Critical couplings of the finite-range well r²(1 − r²), from Birman–Schwinger traces

In the continuum in three dimensions, H = −∇² − g v(r) (ħ = 1, mass ½), with v(r) = r²(1 − r²) for r < 1 and v = 0 beyond. Bound states with ℓ = 0 appear at couplings g₁ < g₂ < …. Bound the first two from the sums Tₙ = Σⱼ gⱼ⁻ⁿ, then repeat for ℓ = 1 and for ℓ = 2.

Bounds are rounded outwards (lower ones down, upper ones up). Percentages come from the printed numbers.

At zero energy the radial function is f, with f″ + 2f′/r = −g v f and f(0) = 1. It joins 1/r at r = 1 when the Jost function D(g) = f(1) + f′(1) vanishes. In f = Σ(−g)ⁿfₙ, with f₀ = 1, the step from v fₙ to fₙ₊₁ turns r^p into r^(p+2)/((p + 2)(p + 3)). With D = Σ(−g)ⁿdₙ, so that dₙ₊₁ = ∫₀¹ r v fₙ dr:

v f₀ = r² − r⁴
f₁ = r⁴/20 − r⁶/42
d₁ = 1/4 − 1/6 = 1/12 ≈ 0.08333333
v f₁ = r⁶/20 − 31r⁸/420 + r¹⁰/42
f₂ = r⁸/1440 − 31r¹⁰/46200 + r¹²/6552
d₂ = 1/160 − 31/4200 + 1/504 = 43/50400 ≈ 0.0008531746
d₃ = 6059/1816214400, d₄ ≈ 6.864196×10⁻⁹

Decimals are shown rounded, and later steps use unrounded values. D is the determinant Π(1 − g/gⱼ) of a positive kernel, so T₁ = d₁, T₂ = d₁T₁ − 2d₂, and so on by Newton's identities:

T₂ = 1/144 − 43/25200 = 11/2100 ≈ 0.005238095
T₃ = 11/25200 − 43/604800 + 6059/605404800 = 947/2522520 ≈ 0.0003754182
T₄ ≈ 0.00003128485 − 4.469010×10⁻⁶ + 2.780050×10⁻⁷ − 2.745679×10⁻⁸ ≈ 0.00002706639

Positivity means Tₙ^(−1/n) < g₁ < Tₙ₋₁/Tₙ. By Bonferroni's inequalities, the first zero of D cut off at order n is a lower bound for odd n and an upper one for even n. A validated node count gives 13.8642440 < g₁ < 13.8642441, and brackets give each printed bound's relative error, from the middle of that interval.

n | Tₙ^(−1/n) | Tₙ₋₁/Tₙ | zero at order n
1 | 12.0 (13%) | none | 12.0 (13%)
2 | 13.816 (0.35%) | 16.0 (15%) | 14.01 (1.1%)
3 | 13.8620 (0.016%) | 13.953 (0.64%) | 13.8601 (0.030%)
4 | 13.86412 (0.00089%) | 13.8703 (0.044%) | 13.864316 (0.00052%)

Four traces also define a 2×2 Ritz problem, (T₁ − gT₂)(T₃ − gT₄) = (T₂ − gT₃)², or g² − 345.1479g + 4593.767 = 0. Its roots G₁ ≈ 13.8667 and G₂ ≈ 331.28 give g₁ ≤ 13.8667, 2.5 times closer than T₃/T₄, and g₂ ≤ 332. Taking G₂⁻⁴ ≈ 8.30×10⁻¹¹ out of T₄ gives g₁ ≥ 13.86413, barely above 13.86412. Taking G₁⁻² ≈ 0.0052006 out of T₂ gives g₂ ≥ 163, which is 10% below the node count's g₂ ≈ 181.12.

For ℓ = 1, the divisor is (p + 2)(p + 5) and D = f(1) + f′(1)/3:
v f₀ = r² − r⁴
f₁ = r⁴/28 − r⁶/54
d₁ = 1/12 − 1/18 = 1/36 ≈ 0.02777778
v f₁ = r⁶/28 − 41r⁸/756 + r¹⁰/54
f₂ = r⁸/2464 − 41r¹⁰/98280 + r¹²/9720
d₂ = 1/672 − 41/22680 + 1/1944 = 53/272160 ≈ 0.0001947384
d₃ = 17861/29422673280, d₄ ≈ 1.063700×10⁻⁹
T₂ = 1/1296 − 53/136080 = 13/34020 ≈ 0.0003821282
T₃ = 13/1224720 − 53/9797760 + 17861/9807557760 = 4307/612972360 ≈ 7.026418×10⁻⁶
T₄ ≈ 1.9517828×10⁻⁷ − 7.441502×10⁻⁸ + 1.686247×10⁻⁸ − 4.25480×10⁻⁹ ≈ 1.333709×10⁻⁷
Then g² − 639.6518g + 30833.80 = 0, so 52.328 ≤ g₁ ≤ 52.52 and, from T₂, 226 ≤ g₂ ≤ 588.

For ℓ = 2, the divisor is (p + 2)(p + 7) and D = f(1) + f′(1)/5:
v f₀ = r² − r⁴
f₁ = r⁴/36 − r⁶/66
d₁ = 1/20 − 1/30 = 1/60 ≈ 0.01666667
v f₁ = r⁶/36 − 17r⁸/396 + r¹⁰/66
f₂ = r⁸/3744 − 17r¹⁰/59400 + r¹²/13464
d₂ = 1/1440 − 17/19800 + 1/3960 = 7/79200 ≈ 0.00008838384
d₃ = 5029/22054032000, d₄ ≈ 3.466812×10⁻¹⁰
T₂ = 1/3600 − 7/39600 = 1/9900 ≈ 0.0001010101
T₃ = 1/594000 − 7/4752000 + 5029/7351344000 = 137/153153000 ≈ 8.945303×10⁻⁷
T₄ ≈ 1.49088384×10⁻⁸ − 8.9276604×10⁻⁹ + 3.8005144×10⁻⁹ − 1.3867246×10⁻⁹ ≈ 8.394968×10⁻⁹
Then g² − 1036.982g + 98463.97 = 0, so 104.47 ≤ g₁ ≤ 105.8 and, from T₂, 294 ≤ g₂ ≤ 932.

In these two cases node counts give g₁ ≈ 52.347 and 104.64, and g₂ ≈ 269.93 and 371.73, so g₂/g₁ goes from 13.1 to 5.16 and 3.55. Bargmann's 1/T₁ now falls short of g₁ by 31% and 43%, and T₂^(−1/2) by 2.3% and 4.9%. Since 105.8 < 163, the first ℓ = 2 level binds before the second ℓ = 0 level.